Is there a gap in a qutrit chain with the moves 01 ↔ 10, 02 ↔ 11 and 12 ↔ 21?

Each site of an infinite chain has the states |0⟩, |1⟩, |2⟩, and H = Σhᵢ, where hᵢ acts on 2 consecutive sites as P₁ + P₂ + 3P₃ + (1/2)P₄, with orthogonal projectors on
P₁: 3|01⟩ − |10⟩
P₂: 3|02⟩ − 2|11⟩
P₃: |12⟩ − 3|21⟩
P₄: the span of |20⟩, |22⟩
Bound Δ, the infimum of the positive spectrum over all finite defects and domain walls between zero-energy states.

All bounds are rounded outwards (lower ones down, upper ones up). The percentage width comes from the printed bounds, as does the percentage after “at least”, which is rounded down.

The moves conserve the count N(1) + 2N(2). Up to period 3, the repeating pattern on which no term acts is 0.

Upper bounds. H maps a finite defect in such patterns only to other shapes and positions of it, and any positive level among these is at least Δ (z is the Bloch phase per step, tried at ±1). A search of hundreds of defects for low levels gave this example:
- …000 1 000… only hops, in steps of 1. On it 10H = 10 − 3z − 3z⁻¹. At z = 1 this is 2/5.

On 3 sites, h₁+h₂ splits the strings on which it acts into connected classes:
001 010 100: [[9,−3,0], [−3,10,−3], [0,−3,1]]/10, eigenvalues 0, 7/10, 13/10
002 011 020 101 110: [[90,−60,0,0,0], [−60,157,0,−39,0], [0,0,155,0,−60], [0,−39,0,130,−39], [0,0,−60,−39,53]]/130, eigenvalues 0.0980, 0.396, 0.970, 1.42, …
012 021 102 111: [[156,−117,−39,0], [−117,441,0,−60], [−39,0,103,−60], [0,−60,−60,80]]/130, eigenvalues 0.0980, 0.920, 1.20, 3.78
022 112 121 202 211: [[155,−60,0,0,0], [−60,79,−117,0,0], [0,−117,390,0,−117], [0,0,0,155,−60], [0,0,−117,−60,391]]/130, eigenvalues 0.101, 1.06, 1.35, 2.42, …
120 201 210: [[8,0,−9], [0,14,−3], [−9,−3,28]]/10, characteristic polynomial 100x³ − 500x² + 638x − 193, eigenvalues 0.442, 1.37, 3.19
122 212 221: [[8,−9,0], [−9,30,−9], [0,−9,32]]/10, characteristic polynomial 50x³ − 350x² + 647x − 222, eigenvalues 0.442, 2.44, 4.12
200: 1/2
220 (and 1 more with this spectrum): 1

A short certificate, checked exactly, is M = 0.55{h₁,h₂} + 0.45{h₂,h₃} + {h₁,h₃} + ΣᵢΣ_P aᵢ(P) g(P) Pᵢ ≥ 0, where h = Σg(P) P:
projector | g | a₁, a₂, a₃ | g − Σa
P₁ | 1 | 0.2, 0.45, 0.1 | 0.25
P₂ | 1 | 0.75, −0.27, 0.27 | 0.25
P₃ | 3 | 0.3, 1.8, 0.65 | 0.25
P₄ | 1/2 | 0.01, 0.2, 0.04 | 0.25
The anticommutators have total weight 1 at each distance up to 2, as in H², and farther terms commute and have products ≥ 0. So the translates of M add up to at most H² − 0.25H, and Δ ≥ 0.25.

Lower bounds. Let εₘ be the least nonzero level of m consecutive terms with open ends. Terms more than 1 apart commute, so their products are ≥ 0, and ‖h‖ ≤ 3. Squaring the block and adding its translates, as Knabe did, then gives Δ ≥ (mεₘ − 3)/(m − 1), which no length below makes positive. More flexibly, a semidefinite program makes Σᵢⱼhᵢhⱼ/(m − |i − j|) − γΣhᵢ/m + Y⊗1 − 1⊗Y ≥ 0 on the block, where Y acts on the excited states of m − 1 terms, within each class of strings that they connect. Over all translates Y cancels and only distant products are missing, so H² ≥ γH and Δ ≥ γ.
m | largest matrix | εₘ ≥ | in the class of | unknowns in Y | γ | seconds
2 | 5 | 0.0979 | 002 | 5 | fails (≈ −0.46) | 0.03
3 | 12 | 0.0987 | 0002 | 58 | 0.399999 | 0.09
4 | 30 | 0.0986 | 00002 | – | not run | 0.03
5 | 76 | 0.0985 | 000002 | – | not run | 0.07
6 | 196 | 0.0985 | 0000002 | – | not run | 0.3

What mattered at m = 3. Each version of that inequality is limited by a worst block state (uncertified), whose products at distance 0, 1, … add up to about the best γ, in units of its energy. With Y = 0 it has 31, 49, 20% of its energy on successive terms, whereas Y forces equal shares.
version | % of its energy in the leading parts of h | products by distance | γ
Y = 0 | P₂: 52, P₃: 28, P₁: 11, P₄: 9 | 1.518, −1.871, 0.007 | none
no products beyond distance 1 | P₁: 77, P₄: 22, P₂: 1 | 0.892, −0.499 | 0.3929
full | P₁: 100 | 1.000, −0.600, ≈0 | 0.399999

So 0.399999 ≤ Δ ≤ 2/5, a width of under 0.001% of the upper bound. The level ε₆ ≤ 0.0986, with 31, 68, 1, <1, ≈0, ≈0% of its energy on successive terms, lies at least 75% below Δ: the ends put it inside the bulk gap.